Weighted clusters for the spin-1 bilinear-biquadratic model on the frustrated bilayer kagome lattice, J = (1, 1, 1), b = 1.5

Spins 1 sit on the infinite frustrated bilayer kagome lattice. Its 2D cell has six sites (A1 to A6), and A3(−1,1) is A3 shifted by (−1,1) cells. Each cell's 27 bonds form three symmetry classes:
class 1, J₁ = 1: A1–A3, A1–A3(−1,1), A1–A5, A1–A5(0,1), A2–A4, A2–A4(1,−1), A2–A6, A2–A6(1,0), A3–A5, A3–A5(1,0), A4–A6, A4–A6(0,1) (in a layer, making separate nets)
class 2, J₂ = 1: A1–A4, A2–A3, A5–A6 (rungs, making dimers)
class 3, J₃ = 1: A1–A2, A1–A2(−1,1), A1–A6, A1–A6(0,1), A2–A5, A2–A5(1,0), A3–A4, A3–A4(1,−1), A3–A6, A3–A6(1,0), A4–A5, A4–A5(0,1) (diagonals between the layers, making a connected net)
H = Σ J [Sᵢ·Sⱼ + b (Sᵢ·Sⱼ)²] counts each bond once, with b = 1.5 and ħ = 1. Bound the ground-state energy per site, e.

Bounds are rounded outwards (lower ones down, upper ones up). Gaps and percentages come from the printed numbers.

Let c₁, c₂, c₃ be the means of ⟨S·S⟩ over each class and q₁, q₂, q₃ those of ⟨(S·S)²⟩ over each class. Then e = 2c₁ + 0.5 c₂ + 2c₃ + 3q₁ + 0.75 q₂ + 3q₃. One bond has S·S = −2, −1, 1 at total spin 0, 1, 2, with levels 4, 0.5, 2.5. Term by term, e ≥ (9/2) × 0.5 = 2.2500.

Any state bounds e from above. These repeat a unit along the given cell vectors, perhaps with commuting or disjoint gates on top, so that interval arithmetic can evaluate them on the infinite lattice.
optimized unit | repeated by | e ≤
six unentangled spins | (1,0) (0,1) | 7.5 + 10⁻⁶
one 10-site and one 8-site cluster | (1,0) (1,−3) | 7.2035
one 6-site cluster joined by two 3-site gates | (1,0) (0,1) | 7.0780

For Anderson's cluster bound, spread one cell's total couplings, 12 for c₁, 3 for c₂, 12 for c₃, 18 for q₁, 4.5 for q₂ and 18 for q₃, over the matching terms in a cluster, to make an operator W. Averaged over its symmetry copies, ⟨W⟩ = 6e in the ground state, so e ≥ λ/6 for its lowest eigenvalue λ. The weights can be tuned, and other terms added with weights that cancel over equivalent places, since neither changes that average. These are six of 43 clusters tried with tuned weights, each the best trade-off of bound and simplicity in its size range, except V, picked as a weaker contrast:
I, a tetrahedron: A1, A2, A4, A6
II, a 5-site simplex: A1, A2, A4, A5, A6
III, A1 with six of its nine neighbours: A1, A3(−1,1), A5(0,1), A4, A2(−1,1), A6(0,1), A3
IV, A1 with seven of its nine neighbours: A1, A3(−1,1), A5(0,1), A4, A2(−1,1), A6(0,1), A3, A2
V, a tetrahedron with four of its ten neighbours: A1, A2, A3, A4, A5(1,0), A5(0,1), A6(1,0), A6(0,1)
VI, a class-2 bond with its eight neighbours: A1, A4, A2, A3, A5, A6, A5(0,1), A6(0,1), A2(−1,1), A3(−1,1)

The table has certified lower bounds on e, with the number of free weights in brackets. The gap is from a row's best bound to the best trial state's energy, relative to 1.9220, that state's depth below the infinite-temperature energy 9.
cluster | sites | bonds by class | equal weights | tuned weights | added pair terms | added four-site terms | gap | seconds
I | 4 | 3+1+2 | 4.9732 | 5.2464 (2) | none free | none free | 95% | <0.1
II | 5 | 4+2+4 | 5.6127 | 5.6129 (6) | none free | 5.6129 (7) | 76% | 0.1
III | 7 | 7+3+7 | 5.9110 | 6.0665 (28) | none free | 6.0670 (67) | 53% | 1
IV | 8 | 8+4+8 | 5.8553 | 6.3353 (18) | none free | 6.3604 (54) | 37% | 5
V | 8 | 6+4+6 | 5.4242 | 5.8449 (6) | none free | 5.8829 (16) | 62% | 1
VI | 10 | 12+5+12 | 6.2632 | 6.5709 (6) | none free | not run | 26% | 5
On VI, tuned weights close 38% of the gap from 6.2632 and added pair terms none. The 7 sites of III beat the 8 of V by 0.1841.

Number the sites of VI from 1 to 10. Each row's terms share its weight evenly.
for | terms | equal weight | mean in a ground state of that W | tuned weight
c₁ | 1–4, 1–5, 1–7, 1–10, 2–3, 2–6, 2–8, 2–9 | 8 | −0.276 | 11.25
c₁ | 3–6, 4–5, 7–10, 8–9 | 4 | −0.632 | 0.75
c₂ | 1–2 | 0.6 | 0.211 | 2.35
c₂ | 3–4, 5–6, 7–8, 9–10 | 2.4 | 0.189 | 0.65
c₃ | 1–3, 1–6, 1–8, 1–9, 2–4, 2–5, 2–7, 2–10 | 8 | −0.276 | 11.25
c₃ | 3–5, 4–6, 7–9, 8–10 | 4 | −0.632 | 0.75
q₁ | 1–4, 1–5, 1–7, 1–10, 2–3, 2–6, 2–8, 2–9 | 12 | 1.030 | 13.69
q₁ | 3–6, 4–5, 7–10, 8–9 | 6 | 1.135 | 4.31
q₂ | 1–2 | 0.9 | 1.788 | 2.06
q₂ | 3–4, 5–6, 7–8, 9–10 | 3.6 | 1.811 | 2.44
q₃ | 1–3, 1–6, 1–8, 1–9, 2–4, 2–5, 2–7, 2–10 | 12 | 1.030 | 13.69
q₃ | 3–5, 4–6, 7–9, 8–10 | 6 | 1.135 | 4.31
Equal weights let c₃ be −0.632 on 3–5 but −0.276 on the equivalent 1–3. Tuning gives these two terms the weights 0.19 and 1.4, and both means become −0.295 in a mixture of the tuned W's lowest states. For total Sᶻ = 0, 1, 2, 3, 4, W's lowest levels are 39.4235, 39.4235, 39.4235, 39.6244, 39.6244, and no other sector goes below the least of them. With these rounded weights, interval Cholesky factorization proves W ≥ 39.4235, so e ≥ 6.5705. The table's 6.5709 comes from a separate certificate, with the weights tuned to seven decimals.

The best lower bound is the table's entry for VI with tuned weights, whose certificate isn't printed. So 6.5709 ≤ e ≤ 7.0780, which is 0.4220 to 0.9291 below the unentangled state's 7.5.
uncertified mean | optimum of cluster VI | best trial state | difference × coefficient in e
c₁ | −0.2948 | −0.1840 | 0.2216
c₂ | 0.2182 | 0.1555 | −0.0314
c₃ | −0.2948 | −0.2304 | 0.1288
q₁ | 1.0508 | 1.0900 | 0.1176
q₂ | 1.7817 | 1.7526 | −0.0218
q₃ | 1.0508 | 1.0815 | 0.0921
The last column adds up to 0.5069, which differs from cluster VI's gap of 0.5071 owing to rounding.

Retuning cluster IV, without added terms, at other values of b gives these bounds, beside some of its uncertified means:
b | e ≥ | q₁ | q₂ | q₃
0 | −2.4153 | 1.71 | 1.02 | 1.71
0.5 | 0.8710 | 1.31 | 1.21 | 1.31
1 | 3.6798 | 1.17 | 1.45 | 1.17
2 | 8.9191 | 1.06 | 1.76 | 1.06
2.5 | 11.4793 | 1.06 | 1.77 | 1.06
3.5 | 16.5698 | 1.05 | 1.77 | 1.05
Used as a trial state at another b, the original ground state has energy e + (2q₁ + 0.5 q₂ + 2q₃)(b − 1.5), which can't be below that row's bound. Since e ≤ 7.0780, b = 3.5 gives 2q₁ + 0.5 q₂ + 2q₃ ≥ (16.5698 − 7.0780)/2 ≥ 4.745 and b = 0.5 gives 2q₁ + 0.5 q₂ + 2q₃ ≤ (0.8710 − 7.0780)/(−1) ≤ 6.207.